A wire network of five cells at flux 1/4 per square

1 · · · ·
2 2 · · ·
3 2 2 · ·
2 2 2 4 5

Equal digits mark the unit squares of one cell, and thin wires follow the cells' outlines. With f = 1/4 flux quanta per square, bound the lowest eigenvalue λ of (−i d/ds − a)², where a is the vector potential along a wire and junctions are Kirchhoff. In a superconductor, λ sets the Little–Parks shift of Tc.

Bounds are rounded outwards (lower ones down, upper ones up). Percentages come from the printed bounds.

From the picture's lower left corner, the junctions are at A(0, 3), B(1, 3), C(0, 2), D(0, 1), E(3, 1), F(4, 1), G(3, 0), H(4, 0). A ring of length P whose flux is δ from an integer costs at least (2πδ/P)². Share out each wire's kinetic energy among rings:

cells enclosed | wires | P | flux | level | share | share×level ≥
1 | AB AB′ | 4 | 1/4 | π²/64 | 1/4 | 0.0385
2 | AB AC BE CD′ DG EG | 14 | 7/4 | π²/784 | 1/4 | 0.0031
3 | CD CD′ | 4 | 1/4 | π²/64 | 1/4 | 0.0385
4 | EF EG FH GH | 4 | 1/4 | π²/64 | 1/4 | 0.0385
5 | FH FH′ | 4 | 1/4 | π²/64 | 1/4 | 0.0385
1, 2, 3, 4 | AB′ AC BE CD DG EF FH GH | 16 | 5/2 | π²/256 | 1/4 | 0.0096
2, 3, 4, 5 | AB AC BE CD DG EF FH′ GH | 16 | 5/2 | π²/256 | 1/2 | 0.0192

No wire's shares may exceed 1 in all, and each wire collects share×level from every ring through it. The phase θ is for later.

wire | cells beside it | ℓ | θ = 2πf∫x dy | share used | cost per probability
AB | 1, 2 | 1 | 0 | 1 | 0.0385 + 0.0031 + 0.0192 = 0.0608
AB′ | 1 | 3 | −π/2 | 1/2 | 0.0385 + 0.0096 = 0.0481
AC | 2 | 1 | 0 | 1 | 0.0031 + 0.0096 + 0.0192 = 0.0319
BE | 2 | 4 | −5π/2 | 1 | 0.0031 + 0.0096 + 0.0192 = 0.0319
CD | 3 | 1 | 0 | 1 | 0.0385 + 0.0096 + 0.0192 = 0.0673
CD′ | 2, 3 | 3 | −π/2 | 1/2 | 0.0031 + 0.0385 = 0.0416
DG | 2 | 4 | 0 | 1 | 0.0031 + 0.0096 + 0.0192 = 0.0319
EF | 4 | 1 | 0 | 1 | 0.0385 + 0.0096 + 0.0192 = 0.0673
EG | 2, 4 | 1 | −3π/2 | 1/2 | 0.0031 + 0.0385 = 0.0416
FH | 4, 5 | 1 | −2π | 3/4 | 0.0385 + 0.0385 + 0.0096 = 0.0866
FH′ | 5 | 3 | −5π/2 | 3/4 | 0.0385 + 0.0192 = 0.0577
GH | 4 | 1 | 0 | 1 | 0.0385 + 0.0096 + 0.0192 = 0.0673

The cheapest wire bounds the whole, so λ ≥ 0.0319, set by AC, BE and DG. From above, London's trial state has constant modulus. If its phase winds (0, 2, 0, 0, 0) times around the cells, its loop currents 2πj obey Kirchhoff's equations, with lengths as resistances and winding − flux as the source:

4j₁ − j₂ = −1/4
−j₁ + 14j₂ − 3j₃ − j₄ = 2 − 7/4
−3j₂ + 4j₃ = −1/4
−j₂ + 4j₄ − j₅ = −1/4
−j₄ + 4j₅ = −1/4

Thus j ≈ (−0.06435, −0.00742, −0.06806, −0.08531, −0.08383), and Σj×(right side) ≈ 0.07353. Times 4π², over the total length 24, this gives λ ≤ 0.1210. The windings (0, 3, 0, 0, 0) give the next-lowest value, 0.2430.

Solving on each wire gives an exact count. The levels below k² number Σ⌊kℓ/π⌋ plus the negative pivots of the Hermitian matrix with diagonal Σ cot kℓ and off-diagonals −Σexp(iθ)/sin kℓ.

Here every kℓ is below π, so only the pivots count.

k | pivots, A to H | count
0.3179 | 6.79, 2.33, 4.16, 1.23, 5.50, 4.93, 2.06, 0.0057 | 0
0.318 | 6.78, 2.33, 4.16, 1.23, 5.50, 4.92, 2.05, −0.0082 | 1

The count gives 0.101060 ≤ λ ≤ 0.101124. The rings reach 32% of that upper bound, and London's exceeds it by 20%.

The three methods at this and other fields:

flux f | rings' bound, best shares | λ | London's bound | windings
1/20 | 0.0154 | 0.0296 to 0.0297 | 0.0303 | (0, 0, 0, 0, 0)
1/10 | 0.0111 | 0.0228 to 0.0229 | 0.0233 | (0, 1, 0, 0, 0)
1/5 | 0.0350 | 0.0868 to 0.0869 | 0.0931 | (0, 2, 0, 0, 0)
1/4 | 0.0343 | 0.101060 to 0.101124 | 0.121 | (0, 2, 0, 0, 0)
3/10 | 0.0384 | 0.165 to 0.166 | 0.210 | (0, 2, 0, 0, 0)
2/5 | 0.0312 | 0.188 to 0.189 | 0.308 | (0, 3, 0, 1, 0)
1/2 | 0.0503 | 0.194 to 0.195 | 0.372 | (0, 4, 0, 0, 1)